Sum-rule bounds on the polarizability of HAlCl⁻

HAlCl⁻ lies in the yz plane, with z pointing from Al to Cl and H on the +y side. It has Al–H = 1.71 Å, Al–Cl = 2.31 Å and ∠HAlCl = 96°. Ĥ is the Coulomb Hamiltonian of 8 electrons (24 more are frozen) in 8 orbitals: 11a′² 3a″² 12a′² 13a′² of Hartree–Fock (RHF) in aug-cc-pVDZ, and the 4 virtual combinations spanning their coupled response to an electric field along z. Its rounded integrals define a finite-basis problem, not the continuum one. Energies are in Eh, with totals counted from E(RHF) = −702.066 Eh. The Fock levels are 11a′ −0.269 (80% on Cl), 3a″ −0.260 (98% on Cl), 12a′ −0.235 (52% on Cl), 13a′ −0.069, v₁ 0.206, v₂ 0.360, v₃ 0.362 and v₄ 0.438. Percentages are uncertified weights of orbitals on atoms and, below, of vectors in excitations i → a of the RHF determinant (only the largest are listed).

ψ is the lowest of 924 ¹A′ states (in Cs). An excited state n, at ω above it, has strength s = |⟨n|Z|ψ⟩|², where Z sums the electrons' coordinates. Bound α_zz = 2Σs/ω in atomic units, from the sums m_k = Σsωᵏ, which are expectation values in ψ, and a sharp floor under ω. Bounds are rounded outwards. Widths are taken from the printed bounds; other table entries, intermediate steps and diagnostics use unrounded values.

Z takes ψ into 923 excited ¹A′ states, as 38% 13a′ → v₁, 24% 12a′ → v₃ and 13% 3a″ → v₂. The lowest (96% 13a′ → v₁) has ω ≥ Δ = 0.130. Both ψ and Δ come from an untimed diagonalization, and are then verified. The sums are m₀ = 11.7715, m₁ = 3.53661, m₂ = 1.31157 and m₃ = 0.551187. Putting every ω at Δ gives Unsöld's α_zz ≤ 2m₀/Δ = 23.543/0.130 ≈ 182. The mean is a₁ = m₁/m₀ = 0.30044, so by convexity α_zz ≥ 23.543/0.30044 ≈ 78.3. With the variance b₁² = m₂/m₀ − a₁² ≈ 0.021156, the worst case is a 2×2 matrix with elements a₁, b₁ and a* that has one level at Δ. That needs a* = 0.130 + 0.021156/(0.30044 − 0.130) ≈ 0.2541, so α_zz ≤ 23.543/(0.30044 − 0.021156/0.2541) ≈ 109. From m₃ the true element is a₂ ≈ 0.3305, and 23.543/(0.30044 − 0.021156/0.3305) ≈ 99.5 is a lower bound again. In general the sums through m_2k fix k Lanczos steps, and α_zz = 2m₀/(a₁ − b₁²/(a₂ − b₂²/…)). As the derivatives of 1/ω alternate in sign, this is too low when cut off after a_k (Gauss), and too high when closed by the a* that puts a pole at Δ (Radau):
k | a_k | b_k | a* | α_zz ≥ | ≤ | width/middle
1 | 0.3004 | 0.1455 | 0.2541 | 78.3 | 108.4 | 32%
2 | 0.3305 | 0.2137 | 0.7274 | 99.5 | 106.4 | 6.7%
3 | 1.004 | 0.3875 | 0.6728 | 104.0 | 105.8 | 1.7%
4 | 1.057 | 0.5569 | 0.9380 | 104.99 | 105.57 | 0.55%
5 | 1.377 | 0.7158 | 1.296 | 105.32 | 105.53 | 0.20%
6 | 1.966 | 0.7249 | 0.9148 | 105.431 | 105.503 | 0.068%
7 | 1.788 | 0.9274 | 1.115 | 105.459 | 105.492 | 0.031%
8 | 2.078 | 0.8792 | 0.9325 | 105.470 | 105.485 | 0.014%

The 8 steps take 5 ms. At k = 2, Gauss puts the rounded strengths 6.49 at 0.169 and 5.28 at 0.462, and Radau 4.62 at 0.130, 6.99 at 0.401 and 0.16 at 0.827. The uncertified spectrum's main lines are 4.42 at 0.131 (96% 13a′ → v₁), 2.34 at 0.403 (58% 12a′ → v₃) and 1.17 at 0.417 (26% 11a′ → v₃). Radau's pole at Δ gives 67% of its bound, and the real level 64% of α_zz. The upper side has 13% of the unrounded slack. The oscillator strengths sum to 2m₁ = 7.07, against 8 active electrons.

For comparison, coupled Hartree–Fock with all electrons and all of aug-cc-pVDZ gives α_zz = 106 (uncertified). At a frequency ν < 0.130, 2/ω becomes 1/(ω − ν) + 1/(ω + ν). At k = 8, the ν² coefficient of α_zz lies in [4234, 4247], and α_zz(ν) in:
ν | k = 1 | k = 2 | k = 8
0.039 | [79.7, 116.3] | [104.0, 113.7] | [112.503, 112.542]
0.078 | [84.0, 152.5] | [120, 148] | [144.57, 144.88]
0.12 | [93.2, 550.8] | [178, 520] | [464, 493]

Changing Al–H from 1.71 Å, with new orbitals:
Al–H | Δ | m₀ | a₁ | b₁ | α_zz at k = 1 | at k = 8
1.50 Å | 0.116 | 12.03 | 0.2953 | 0.162 | [81.4, 123.2] | [120.073, 120.091]
2.00 Å | 0.149 | 11.49 | 0.3030 | 0.122 | [75.8, 94.7] | [91.1071, 91.1166]
2.30 Å | 0.161 | 11.46 | 0.3052 | 0.102 | [75.1, 87.9] | [83.5757, 83.5813]
2.70 Å | 0.164 | 11.60 | 0.3059 | 0.0883 | [75.8, 85.9] | [80.7646, 80.7683]

So α_zz falls at each step from 1.50 Å to 2.70 Å.